Effective mass along ∇x from the ground state's density, in a hexagonal lattice with plane group p3

In the infinite continuum, H = −∇² + (∇²√ρ)/√ρ has ground state √ρ, where

ρ = 1 + 0.25 C₁ − 0.15 C₂ + 0.3 C₃
C₁ = cos x + cos y + cos(x − y)
C₂ = sin x − sin y − sin(x − y)
C₃ = sin(2x − y) − sin(x − 2y) − sin(x + y)

The coordinates are the phases of the reciprocal basis vectors, in which ∇² = ∂x² + ∂x∂y + ∂y². For small k along ∇x the lowest band is φ|k|². Bound φ = m/m*, which is also a mean-field condensate's superfluid fraction at this density.

Bounds are rounded outwards (lower ones down, upper ones up). Percentages come from the printed numbers.

For periodic u, the state √ρ exp(iκ(x + u)) has energy κ²J, where J = ⟨ρ|∇(x + u)|²⟩ is a mean over the cell. The best u is exact to order κ², so φ = min J. Subdividing the cell proves 0.13 ≤ ρ ≤ 1.87, so φ ≥ 0.13. By Cauchy–Schwarz, any conserved current also gives a lower bound. A uniform one gives φ ≥ 1/⟨1/ρ⟩ ≥ 0.64. At fixed x, ρ averages to 1 + 0.25 cos x − 0.15 sin x, so the best u(x) gives the harmonic mean of that, φ ≤ 0.96.

Any u has a residual r = ∇·ρ∇(x + u), and correcting it would lower J by exactly ⟨r (−∇·ρ∇)⁻¹ r⟩. Replacing ρ there by its extremes puts the minimum between J − R/0.13 and J − R/1.87, where R = ⟨r (−∇²)⁻¹ r⟩. These 30 waves are needed, with −∇²f = tf:

wave | t | mean square
f₁ = cos x | 1 | 1/2
f₂ = sin x | 1 | 1/2
f₃ = cos(x − y) | 1 | 1/2
f₄ = sin(x − y) | 1 | 1/2
f₅ = cos y | 1 | 1/2
f₆ = sin y | 1 | 1/2
f₇ = cos(2x − y) | 3 | 1/2
f₈ = cos(x + y) | 3 | 1/2
f₉ = sin(2x − y) | 3 | 1/2
f₁₀ = sin(x + y) | 3 | 1/2
f₁₁ = sin(x − 2y) | 3 | 1/2
f₁₂ = cos 2x | 4 | 1/2
f₁₃ = sin 2x | 4 | 1/2
f₁₄ = cos(2x − 2y) | 4 | 1/2
f₁₅ = sin(2x − 2y) | 4 | 1/2
f₁₆ = cos 2y | 4 | 1/2
f₁₇ = sin 2y | 4 | 1/2
f₁₈ = cos(3x − y) | 7 | 1/2
f₁₉ = sin(3x − y) | 7 | 1/2
f₂₀ = cos(3x − 2y) | 7 | 1/2
f₂₁ = sin(3x − 2y) | 7 | 1/2
f₂₂ = cos(2x + y) | 7 | 1/2
f₂₃ = sin(2x + y) | 7 | 1/2
f₂₄ = cos(x + 2y) | 7 | 1/2
f₂₅ = sin(x + 2y) | 7 | 1/2
f₂₆ = sin 3x | 9 | 1/2
f₂₇ = sin(3x − 3y) | 9 | 1/2
f₂₈ = sin 3y | 9 | 1/2
f₂₉ = sin(4x − 2y) | 12 | 1/2
f₃₀ = sin(2x + 2y) | 12 | 1/2

∇x·∇C₁ = −f₂ − 0.5 f₄ − 0.5 f₆, ∇x·∇C₂ = f₁ − 0.5 f₃ − 0.5 f₅ and ∇x·∇C₃ = 1.5 f₇ − 1.5 f₈. So u = 0 has r = −0.15 f₁ − 0.25 f₂ + 0.075 f₃ − 0.125 f₄ + 0.075 f₅ − 0.125 f₆ + 0.45 f₇ − 0.45 f₈ and R = 0.15²×(1/2)/1 + 0.25²×(1/2)/1 + 0.075²×(1/2)/1 + 0.125²×(1/2)/1 + 0.075²×(1/2)/1 + 0.125²×(1/2)/1 + 0.45²×(1/2)/3 + 0.45²×(1/2)/3 ≈ 0.1313, giving −0.01 ≤ φ ≤ 0.93, which gains nothing from below. Next vary u in f₁, f₂, f₇ and f₈.

−∇·(C₁∇f₁) = (1/4) f₃ + (1/4) f₅ + (3/4) f₇ + (3/4) f₈ + f₁₂
−∇·(C₂∇f₁) = (1/4) f₄ + (1/4) f₆ − (3/4) f₉ − (3/4) f₁₀ + f₁₃
−∇·(C₃∇f₁) = −(1/4) f₄ + (1/4) f₆ − (1/2) f₁₅ + (1/2) f₁₇ + (5/4) f₁₉ − (5/4) f₂₃
−∇·(C₁∇f₂) = (1/4) f₄ + (1/4) f₆ + (3/4) f₉ + (3/4) f₁₀ + f₁₃
−∇·(C₂∇f₂) = −(1/4) f₃ − (1/4) f₅ + (3/4) f₇ + (3/4) f₈ − f₁₂
−∇·(C₃∇f₂) = −(1/4) f₃ + (1/4) f₅ + (1/2) f₁₄ − (1/2) f₁₆ − (5/4) f₁₈ + (5/4) f₂₂
−∇·(C₁∇f₇) = (3/4) f₁ + (3/4) f₃ + (3/2) f₁₂ + (3/2) f₁₄ + (9/4) f₁₈ + (9/4) f₂₀
−∇·(C₂∇f₇) = (3/4) f₂ − (3/4) f₄ − (3/2) f₁₃ + (3/2) f₁₅ + (9/4) f₁₉ − (9/4) f₂₁
−∇·(C₃∇f₇) = (3/4) f₁₀ + (3/4) f₁₁ − (9/4) f₂₆ − (9/4) f₂₇ + 3 f₂₉
−∇·(C₁∇f₈) = (3/4) f₁ + (3/4) f₅ + (3/2) f₁₂ + (3/2) f₁₆ + (9/4) f₂₂ + (9/4) f₂₄
−∇·(C₂∇f₈) = (3/4) f₂ − (3/4) f₆ − (3/2) f₁₃ + (3/2) f₁₇ + (9/4) f₂₃ − (9/4) f₂₅
−∇·(C₃∇f₈) = −(3/4) f₉ + (3/4) f₁₁ + (9/4) f₂₆ + (9/4) f₂₈ − 3 f₃₀

With coefficients c₁, c₂, c₇ and c₈, J = 1 + 0.15 c₁ + 0.25 c₂ − 0.45 c₇ + 0.45 c₈ + 0.5 c₁² + 0.1875 c₁c₇ + 0.1875 c₁c₈ + 0.5 c₂² − 0.1125 c₂c₇ − 0.1125 c₂c₈ + 1.5 c₇² + 1.5 c₈². Near its minimum, u = −0.15 f₁ − 0.25 f₂ + 0.15 f₇ − 0.15 f₈ has J ≈ 0.890 and
r = 0.046875 f₃ − 0.143125 f₄ + 0.140625 f₅ − 0.086875 f₆ + 0.03 f₉ + 0.03 f₁₀ + 0.075 f₁₂ + 0.04 f₁₃ − 0.01875 f₁₄ + 0.01125 f₁₅ + 0.01875 f₁₆ − 0.01125 f₁₇ − 0.178125 f₁₈ + 0.106875 f₁₉ − 0.084375 f₂₀ − 0.050625 f₂₁ + 0.178125 f₂₂ − 0.106875 f₂₃ + 0.084375 f₂₄ + 0.050625 f₂₅ + 0.2025 f₂₆ + 0.10125 f₂₇ + 0.10125 f₂₈ − 0.135 f₂₉ − 0.135 f₃₀.
Then R ≈ 0.0388 (its largest parts being 26% from f₄, 25% from f₅ and 9.7% from f₆), so 0.59 ≤ φ ≤ 0.87. The best u has the symmetry of ∇x·∇ρ, and all such waves up to a cutoff give:

symmetrized waves in u | J ≤ | φ ≥ | φ ≤ | width/(1 − φ) | time
12 with t ≤ 3 | 0.87 | 0.72 | 0.86 | 84% | 5 ms
30 with t ≤ 7 | 0.848 | 0.776 | 0.843 | 40% | 0.9 ms
72 with t ≤ 19 | 0.837 | 0.823 | 0.836 | 7.8% | 1 ms
162 with t ≤ 43 | 0.8340 | 0.8326 | 0.8339 | 0.78% | 7 ms
360 with t ≤ 97 | 0.833656 | 0.833585 | 0.833651 | 0.040% | 16 ms

So 1.199542 ≤ m*/m ≤ 1.199638. Second order in ρ − 1 gives 1 − 0.1313, which is provably too high, by about 21% of 1 − φ.

Changing the modulation gives:

ρ | second order | certified φ
1 + 0.125 C₁ − 0.075 C₂ + 0.15 C₃ | 0.967 | [0.965, 0.966]
1 − 0.15 C₂ + 0.3 C₃ | 0.916 | [0.903, 0.904]
1 + 0.25 C₁ + 0.3 C₃ | 0.886 | [0.867, 0.868]
1 + 0.25 C₁ − 0.15 C₂ | 0.936 | [0.929, 0.930]